What the relaxed density matrices get wrong: B₂⁻ at 2.55 Å (quartet), in cc-pVDZ

B₂⁻, with its nuclei 2.55 Å apart along z. We keep 7 electrons in 26 localized ROHF/cc-pVDZ orbitals of the quartet, and freeze 4 core electrons. Filled in Hartree–Fock: 1 = s(B1), 2 = s(B2). Half filled: 3 = σ(B1–B2), 4 = πx(B1–B2), 5 = πy(B1–B2). Empty: 6 = πx*(B1–B2), 7 = πy*(B1–B2), 8 = σ*(B1–B2). Outer (empty, and beyond the valence shells): 9–17 = s, px, py, pz, dxy, dyz, dz², dxz, dx²−y² on B1; 18–26 = s, px, py, pz, dxy, dyz, dz², dxz, dx²−y² on B2.

H is the Hamiltonian in these orbitals, defined by its integrals rounded to doubles, and E₀ is its lowest quartet energy, in this finite basis and not the continuum. Energies are in millihartree, measured from the Hartree–Fock energy, rounded to −49.05743 hartree. Hartree–Fock means the solution that our iterations reach, which need not be the lowest. Bounds are proved, rounding errors included, and other numbers are only computed. The bounds are rounded outwards, and the windows between them come from the printed numbers. A solve can stop short of its optimum, usually by under 0.1 millihartree, so two solves of the same program can differ slightly.

A lower bound L comes from a semidefinite program that writes H − L as a sum of squares, plus terms that vanish at this electron number and spin. The P, Q and G conditions supply the squares O†O in which O is a sum of terms a_p a_q (P), of terms a†_p a†_q (Q), or of terms a†_p a_q and a constant (G). The T2′ condition supplies (C + u)†(C + u) + (C + v)(C + v)†, whose three-body parts cancel. Here C is a sum of cubic terms a†_p a_q a_r, and u and v are sums of single annihilators. We take the state with S_z = S, and use the terms of T2′ that change S_z by ½. The dual program minimizes the energy over one- and two-electron density matrices that give the vanishing terms a zero mean and no allowed square a negative one. No real state need have these relaxed density matrices. A square's mean is a quadratic form in its coefficients, so each condition says that this form's matrix has no negative eigenvalue. To write it, we normal-order the terms with respect to Hartree–Fock, and count distinct products of spin-orbital operators as orthonormal.

An upper bound comes from a trial state, for which we try two or more choices of orbitals and starting point, suggested by a rough solve with T2′, and keep the most promising. Apart from the bound, we compute the state's second-order perturbation correction, from a random sample of its terms if there are too many to sum. After the rough solve, each solve starts near the trial state's density matrices or from an earlier solution, so a relaxed value that hardly affects the lower bound can stay too close to the trial state's.

A selected-CI trial state of about 1.3 million determinants in natural orbitals gives E₀ ≤ −190.0, and second-order perturbation theory would lower its energy by less than 0.01. In the tables of lower bounds, each row adds its own conditions to P, Q and G. Some rows restrict the index triples pqr of C, but not u and v. Occupied means filled or half filled in Hartree–Fock, and outer orbitals are the empty ones beyond the valence shells. Before the bound comes the lowest eigenvalue of the added matrix at the relaxed density matrices of P, Q and G, in thousandths. A negative eigenvalue is a violation, and any above −0.05 is shown as 0.
conditions | T2′ triples | lowest eigenvalue | E₀ ≥ | window
(a) P, Q and G alone | 0 | – | −217.6 | 27.6
(b) T2′ with q and r occupied | 650 | −16.3 | −215.2 | 25.2
(c) T2′ in full | 17576 | −60.2 | −192.6 | 2.6

To see how each relaxation gets below the truth, we compare its density matrices with the trial state's, which are themselves only approximate. Write H as its Hartree–Fock energy plus the Fock operator and the repulsion, both normal-ordered with respect to Hartree–Fock. The class (pq|rs) holds the repulsion's terms that move one electron from q to p and another from s to r, and their adjoints, where f is a filled spin orbital and e an empty one. These are their means.
part of H | trial state | (a) | (b) | (c)
Fock operator | 275.6 | 355.5 | 354.9 | 290.3
(fe|fe), double excitations | −322.6 | −360.8 | −351.6 | −325.8
(fe|ef), exchange between a hole and a particle | 94.6 | 124.1 | 122.4 | 97.6
(ff|ee), attraction between a hole and a particle | −407.7 | −653.6 | −646.2 | −443.7
(ff|ff), scattering of two holes | 99.7 | 184.5 | 181.8 | 111.3
(ee|ee), scattering of two particles | 121.5 | 218.5 | 214.4 | 134.6
(ff|fe), a hole making a particle–hole pair | −12.0 | −28.2 | −29.4 | −14.6
(ee|fe), a particle making a particle–hole pair | −39.2 | −57.5 | −61.3 | −42.4
total, before rounding | −190.0 | −217.6 | −215.1 | −192.8
A total can fall slightly below its proved lower bound, as the relaxed density matrices aren't fully converged.

The Fock operator charges for moving electrons. These are the changes in occupation from Hartree–Fock, in thousandths, for some of the orbitals.
orbital | trial state | (a) | (b) | (c)
1 s(B1) | −112 | −157 | −153 | −119
3 σ(B1–B2) | −21 | −28 | −32 | −25
4 πx(B1–B2) | −98 | −111 | −118 | −101
6 πx*(B1–B2) | 133 | 176 | 180 | 139
8 σ*(B1–B2) | 74 | 93 | 97 | 82
9 outer s(B1) | 8.8 | 9.2 | 9.4 | 8.9
10 outer px(B1) | 6.2 | 8.2 | 8.2 | 6.5
13 outer dxy(B1) | 4.3 | 4.5 | 4.6 | 4.3

Next we sort the amplitudes ⟨a†_a↑ a†_b↓ a_j↓ a_i↑⟩ of the double excitations by their size in the trial state. The entries are the sums of their squares, in thousandths.
size (leaving out those under 0.0003) | number | trial state | (a) | (b) | (c)
over 0.03 | 20 | 56.8 | 87.2 | 79.6 | 59.5
0.01 to 0.03 | 144 | 40.3 | 51.5 | 45.8 | 40.9
0.003 to 0.01 | 242 | 8.02 | 13.2 | 10.5 | 8.21
0.001 to 0.003 | 312 | 1.18 | 2.80 | 1.83 | 1.25
0.0003 to 0.001 | 305 | 0.13 | 0.62 | 0.42 | 0.15

Last, in each class, some of the single means that P, Q and G get most wrong. Each is of a†_p↑ a†_r↓ a_s↓ a_q↑, normal-ordered and in thousandths, and comes after its coefficient (pq|rs) in H.

Double excitations:
p,q,r,s | (pq|rs) | trial state | (a) | (b) | (c)
1,8,1,3: s(B1), σ*(B1–B2), s(B1), σ(B1–B2) | 36 | −42.2 | −60.5 | −56.1 | −43.0
6,4,3,1: πx*(B1–B2), πx(B1–B2), σ(B1–B2), s(B1) | −31 | 57.8 | 75.7 | 67.1 | 60.7
8,5,5,1: σ*(B1–B2), πy(B1–B2), πy(B1–B2), s(B1) | 6 | −17.1 | −37.5 | −26.9 | −18.8
8,2,8,1: σ*(B1–B2), s(B2), σ*(B1–B2), s(B1) | 0 | 2.1 | −12.8 | −5.4 | 1.9
8,3,8,2: σ*(B1–B2), σ(B1–B2), σ*(B1–B2), s(B2) | 18 | −18.6 | −36.6 | −29.7 | −20.9

Exchange between a hole and a particle:
p,q,r,s | (pq|rs) | trial state | (a) | (b) | (c)
3,8,3,1: σ(B1–B2), σ*(B1–B2), σ(B1–B2), s(B1) | −32 | −15.8 | −22.0 | −21.2 | −17.3
5,7,3,2: πy(B1–B2), πy*(B1–B2), σ(B1–B2), s(B2) | 31 | 20.9 | 31.7 | 27.7 | 20.9

Attraction between a hole and a particle:
p,q,r,s | (pq|rs) | trial state | (a) | (b) | (c)
5,5,3,3: πy(B1–B2), πy(B1–B2), σ(B1–B2), σ(B1–B2) | 280 | −13.3 | −25.8 | −23.6 | −16.5
5,5,5,5: πy(B1–B2), πy(B1–B2), πy(B1–B2), πy(B1–B2) | 285 | −3.2 | −11.8 | −10.6 | −3.6
6,6,1,1: πx*(B1–B2), πx*(B1–B2), s(B1), s(B1) | 323 | −23.1 | −48.0 | −48.1 | −26.6
8,8,1,1: σ*(B1–B2), σ*(B1–B2), s(B1), s(B1) | 344 | −14.8 | −34.8 | −30.0 | −16.5

Scattering of two holes:
p,q,r,s | (pq|rs) | trial state | (a) | (b) | (c)
1,1,2,2: s(B1), s(B1), s(B2), s(B2) | 196 | 4.1 | 28.2 | 25.0 | 5.6
5,5,1,1: πy(B1–B2), πy(B1–B2), s(B1), s(B1) | 288 | 18.6 | 40.1 | 40.3 | 21.8

Scattering of two particles:
p,q,r,s | (pq|rs) | trial state | (a) | (b) | (c)
6,6,3,3: πx*(B1–B2), πx*(B1–B2), σ(B1–B2), σ(B1–B2) | 307 | 11.6 | 27.7 | 25.4 | 15.0
7,8,3,5: πy*(B1–B2), σ*(B1–B2), σ(B1–B2), πy(B1–B2) | 12 | −2.3 | −12.8 | −11.7 | −3.4
8,8,3,3: σ*(B1–B2), σ*(B1–B2), σ(B1–B2), σ(B1–B2) | 352 | 12.1 | 21.6 | 16.4 | 12.7
8,8,4,4: σ*(B1–B2), σ*(B1–B2), πx(B1–B2), πx(B1–B2) | 306 | 1.5 | 10.5 | 9.0 | 1.9

A hole making a particle–hole pair:
p,q,r,s | (pq|rs) | trial state | (a) | (b) | (c)
4,6,2,2: πx(B1–B2), πx*(B1–B2), s(B2), s(B2) | −109 | 4.8 | 17.7 | 16.7 | 5.7
5,7,1,2: πy(B1–B2), πy*(B1–B2), s(B1), s(B2) | 0 | −3.9 | 11.4 | 12.7 | −4.3
5,5,3,1: πy(B1–B2), πy(B1–B2), σ(B1–B2), s(B1) | 20 | −0.9 | −11.1 | −12.1 | −2.1

A particle making a particle–hole pair:
p,q,r,s | (pq|rs) | trial state | (a) | (b) | (c)
3,8,3,8: σ(B1–B2), σ*(B1–B2), σ(B1–B2), σ*(B1–B2) | 109 | −5.4 | −12.0 | −9.8 | −7.2
6,6,1,3: πx*(B1–B2), πx*(B1–B2), s(B1), σ(B1–B2) | 12 | 1.0 | 12.2 | 13.5 | 2.5
8,7,5,2: σ*(B1–B2), πy*(B1–B2), πy(B1–B2), s(B2) | 12 | −1.1 | −10.5 | −8.4 | −1.5

With P, Q and G alone, 13 of the 21 errors here that have a nonzero coefficient lower the energy. Over whole classes, that relaxation's errors are 79.9 in the Fock operator, −38.2 in the double excitations, 29.5 in the exchange, −245.9 + 84.8 + 97.0 = −64.1 in the attraction and scattering together, and −16.2 − 18.3 = −34.5 in the last two classes.